Barta bounds for the 2pπ level of SiH¹⁴⁺ at R = 0.6

An electron in ℝ³ has H = −½Δ − 14/r_A − 1/r_B in atomic units, with A and B fixed 0.6 apart. With ξ = (r_A+r_B)/0.6 and η = (r_B−r_A)/0.6, 2pπ is ρe^(iφ)f(ξ)g(η), in cylindrical ρ and φ, where f has no node and g has no node. We enclose its energy E without any integral.

Bounds are rounded outwards (lower ones down, upper ones up). Gaps come from the printed bounds.

The atomic ψ = ρe^(iφ)exp(−7r_A) has Hψ/ψ = −49/2 − 1/r_B, which has no floor. With both cusps, ρe^(iφ)exp(−7r_A − (1/2)r_B) has Hψ/ψ = −197/8 − (7/2)cos θ, where AB subtends θ at the electron, so −225/8 ≤ E ≤ −169/8.

For E = −(50/9)p², 2r_Ar_B(H−E) acts on fg as the sum of
X = −(ξ²−1)∂² − 4ξ∂ + p²(ξ²−1) − 9ξ and Y = −(1−η²)∂² + 4η∂ + p²(1−η²) − 7.8η.
X's lowest eigenvalue α and Y's lowest β grow with p and cancel at 2pπ, so α + β ≥ 0 at some p proves E ≥ −(50/9)p². By Barta's inequality they lie within the ranges of Xf/f and Yg/g for positive trial functions.

From below, take p = 2.175, t = (ξ−1)/(ξ+1) in [0,1), and f = (ξ+1)^(0.07) e^(−2.175ξ)h(t). Then Xf/f has the term (4.35×2.07 − 9)ξ ≥ 0.0045, and the rest is −0.4445 − 0.0749t − [t(1−t)²h″ + (2 − 10.56t − 0.14t²)h′]/h. Put h = exp(∫v dt) with v = 0.01. That makes the rest
−0.4645 + 0.0306t + 0.0016t² − 0.0001t³,
which runs from −0.4645 at t = 0 to −0.4324 at 1. Adding the ξ term's 0.0045, α ≥ −0.460.
Put g = exp(∫v dη) with v = 1.97 + 0.14η. Then Yg/g = 4.7306 − 7.8η − 4.7306η² − (1−η²)(4.0209 + 0.5516η + 0.0196η²) + 4η(1.97 + 0.14η)
= 0.7097 − 0.4716η − 0.1693η² + 0.5516η³ + 0.0196η⁴,
whose turning and end values are 0.4800 at η = −1, 0.8382 at −0.45, 0.4864 at 0.63 and 0.6400 at 1. So β ≥ 0.480, α + β ≥ 0.02, and E ≥ −(50/9)(2.175)² ≥ −26.29. Here and below, coefficients are shown rounded, but each step and value uses the exact ones.

From above, take p = 2.162, and f = (ξ+1)^(0.081) e^(−2.162ξ)h(t). Then Xf/f has the term (4.324×2.081 − 9)ξ ≤ −0.001756, and the rest is −0.5122 − 0.0876t − [t(1−t)²h″ + (2 − 10.486t − 0.162t²)h′]/h. Put h = exp(∫v dt) with v = 0.008. That makes the rest
−0.5282 − 0.0037t + 0.0014t² − (6×10⁻⁵)t³,
which runs from −0.5282 at t = 0 to −0.5306 at 1. Adding the ξ term's −0.001756, α ≤ −0.530.
Put g = exp(∫v dη) with v = 2.038 + 0.04η. Then Yg/g = 4.6742 − 7.8η − 4.6742η² − (1−η²)(4.1934 + 0.1630η + 0.0016η²) + 4η(2.038 + 0.04η)
= 0.4808 + 0.1890η − 0.3224η² + 0.1630η³ + 0.0016η⁴,
whose turning and end values are −0.1920 at η = −1, 0.5155 at 0.44, 0.5094 at 0.86 and 0.5120 at 1. So β ≤ 0.516, α + β ≤ −0.014, and E ≤ −(50/9)(2.162)² ≤ −25.968.

At p = 2.175, α's floor −0.460 becomes −0.52 without the coefficient 0.01. At p = 2.175, β's floor 0.480 becomes −7.24 without the coefficient 1.97 and −0.08 without the coefficient 0.14. Without (ξ+1)^(0.07), Xf/f would fall like −0.3ξ and give no bound.

Tuning p and the polynomials in the two exponents, of the listed degrees in t and η, gives these bounds on E. It starts from a fit to the finite-difference results below. The slack is how far the floors lie under α and β at the true p.
degrees | lower | upper | gap/(−E) | slack under α, β | time
0, 0 | −80.0 | −7.8 | 277% | 0.07, 8 | 4 ms
0, 1 | −28.2 | −25.9 | 8.8% | 0.07, 0.5 | 30 ms
1, 2 | −26.19 | −26.01 | 0.69% | 1×10⁻⁵, 0.05 | 70 ms
1, 3 | −26.062 | −26.031 | 0.12% | 1×10⁻⁵, 0.009 | 60 ms
2, 4 | −26.0389 | −26.0347 | 0.016% | <10⁻⁶, 0.001 | 80 ms
3, 6 | −26.03577 | −26.03566 | 0.00042% | <10⁻⁶, 2×10⁻⁵ | 0.1 s
4, 8 | −26.0357045 | −26.0357038 | 2.7×10⁻⁶% | <10⁻⁶, <10⁻⁶ | 0.2 s

Finite differences, uncertified, give E ≈ −26.0357 and α = −β ≈ −0.5143. At degree 2, the best Yg/g touches its floor at −1.00 (weight 0.08) and 0.66 (weight 0.92), the weights being the Lagrange multipliers of the search for the highest floor. As a distribution these have ⟨η⟩ = 0.53 and ⟨η²⟩ = 0.48, against the true 0.59 and 0.43.